Density-matrix conditions for an open chain of 6 sites in the extended Hubbard model

The six sites have one orbital each, and the five bonds are 1–2–3–4–5–6. The Hamiltonian is H = −t Σ hᵢⱼ + U Σ nᵢ↑nᵢ↓ + V Σ (nᵢ − 1)(nⱼ − 1), where hᵢⱼ = Σσ (c†ᵢσ cⱼσ + h.c.) hops along a bond. Here t = 1, U = 3 and V = 1.5 on the bonds, so energies are in units of t.

We bound E₀, the lowest energy of this finite lattice model with six electrons and any spin, by minimizing ⟨H⟩ under conditions that every two-electron density matrix obeys. The dual solutions are verified in interval arithmetic.

Bounds are rounded outwards (lower ones down, upper ones up). Gaps, gains and their percentages come from the printed numbers, and those marked ≤ are rounded up.

The one-electron levels are ±1.802, ±1.247 and ±0.445, so six free electrons close a shell below a gap of 0.890. The best determinant found, which breaks spin symmetry with |n↑ − n↓| up to 0.20, gives E₀ ≤ −4.4948 and a Lanczos vector of spin 0 over 400 determinants gives E₀ ≤ −4.9709, a correlation energy of 0.4761.

Averaged over spin rotations and the symmetry (1↔6, 2↔5, 3↔4), the one- and two-electron density matrices have 201 distinct entries, which fix ⟨H⟩ and are tied by ⟨Σnᵢ⟩ = 6 and ⟨c†c(Σnᵢ − 6)⟩ = 0. Condition D asks for ⟨A†A⟩ ≥ 0 for every combination A of products cc, which gives blocks of 21 singlet and 15 triplet pairs. Alone, it lets all 15 electron pairs take the ground state of two electrons with the one-body terms divided by 5, after the products of charges are expanded. That energy is at least −1.6431 for a singlet and −1.6419 for a triplet, so E₀ ≥ 7.5 + 15×(−1.6431) = −17.1465. This puts 3.35 electrons in one orbital.

Q does the same for c†c†, and G for c†c less a constant, with 36 charge and 36 spin operators. T1 and T2 ask for ⟨A†A + AA†⟩ ≥ 0 with A made of ccc or of c†cc, in which three-electron terms cancel; T2 has 216 spin-½ and 90 spin-3/2 operators. Symmetry splits the blocks further.

conditions | largest block | seconds | E₀ ≥ | gap/correlation energy
DQ | 12 | 0.1 | −7.502 | 532%
DG | 18 | 0.1 | −5.0134 | 8.9%
DQG | 18 | 0.2 | −5.0104 | 8.3%
DQG + T1 | 35 | 0.3 | −4.9839 | 2.7%
DQG + T2 terms within a bond | 18 | 0.2 | −5.0104 | 8.3%
DQG + T2 terms on any two sites | 48 | 0.3 | −4.9968 | 5.4%
DQG + T1 + T2 | 108 | 1.6 | −4.9780 | 1.5%

The optima found violate the missing conditions by these lowest eigenvalues, for A with a unit vector of coefficients over distinct products of spin orbitals.

optimum | Q (singlet, triplet) | G (charge, spin) | T1 (spin ½, 3/2) | T2 (spin ½, 3/2)
D | −1.9, −1.9 | −5.7, −6.7 | −2.0, −2.0 | −6.7, −6.7
DQ | imposed | −1.3, −0.18 | −0.49, −0.29 | −1.4, −0.25
DG | −0.012, −0.0016 | imposed | −0.013, −0.0056 | −0.020, −0.012
DQG | imposed | imposed | −0.0079, −0.0046 | −0.011, −0.0083
DQG + T1 | imposed | imposed | imposed | −0.0017, −0.0010

A most violated T2 operator at the DQG optimum has 5%, 38% and 57% of its weight on one, two and three sites. Of the 0.0324 that T1 and T2 gain together, T1 alone brings 82% and T2 within bonds 0%. Taking one block out of DQG lowers its unrounded bound by 2.491 for G's charge block, 0.056 for G's spin block, 0.003 for D's singlets and 0.003 for Q's singlets, and by under 0.001 for D's triplets or Q's triplets. Some of the uncertified optimal moments compare with the symmetry-averaged trial state's as follows.

moment | DQ | DQG | all five | trial state
⟨n₁↑n₁↓⟩ | 0.004 | 0.165 | 0.166 | 0.167
⟨n₂↑n₂↓⟩ | 0.008 | 0.185 | 0.191 | 0.192
⟨n₃↑n₃↓⟩ | 0.009 | 0.185 | 0.193 | 0.195
⟨h₁₂⟩ | 0.040 | 1.686 | 1.700 | 1.706
⟨h₂₃⟩ | 0.058 | 0.804 | 0.790 | 0.786
⟨h₃₄⟩ | 0.064 | 1.556 | 1.576 | 1.584
⟨S₁·S₂⟩ | −0.010 | −0.417 | −0.414 | −0.414
⟨S₂·S₃⟩ | −0.014 | −0.117 | −0.101 | −0.100
⟨S₃·S₄⟩ | −0.016 | −0.354 | −0.349 | −0.349
natural occupation 2 | 1.036 | 1.938 | 1.938 | 1.940
natural occupation 3 | 1.030 | 1.879 | 1.879 | 1.885
natural occupation 4 | 0.970 | 0.121 | 0.120 | 0.115
natural occupation 5 | 0.964 | 0.062 | 0.062 | 0.060

As the electron number N varies, the first three rungs give these lower bounds.

N | best determinant | trial spin | E₀ ≤ | DQ | DG | DQG | last gap/correlation energy
2 | −0.98046 | 0 | −1.09523 | −1.09524 | −1.09524 | −1.09524 | ≤0.01%
3 | −3.490 | 1/2 | −3.683 | −3.977 | −3.766 | −3.726 | 22%
4 | −4.995 | 0 | −5.329 | −5.929 | −5.386 | −5.368 | 12%
5 | −5.226 | 1/2 | −5.541 | −6.960 | −5.703 | −5.681 | 44%
6 | −4.4948 | 0 | −4.9709 | −7.502 | −5.0134 | −5.0104 | 8.3%
7 | −2.226 | 1/2 | −2.541 | −3.960 | −2.739 | −2.681 | 44%
8 | 1.005 | 0 | 0.671 | 0.071 | 0.511 | 0.632 | 12%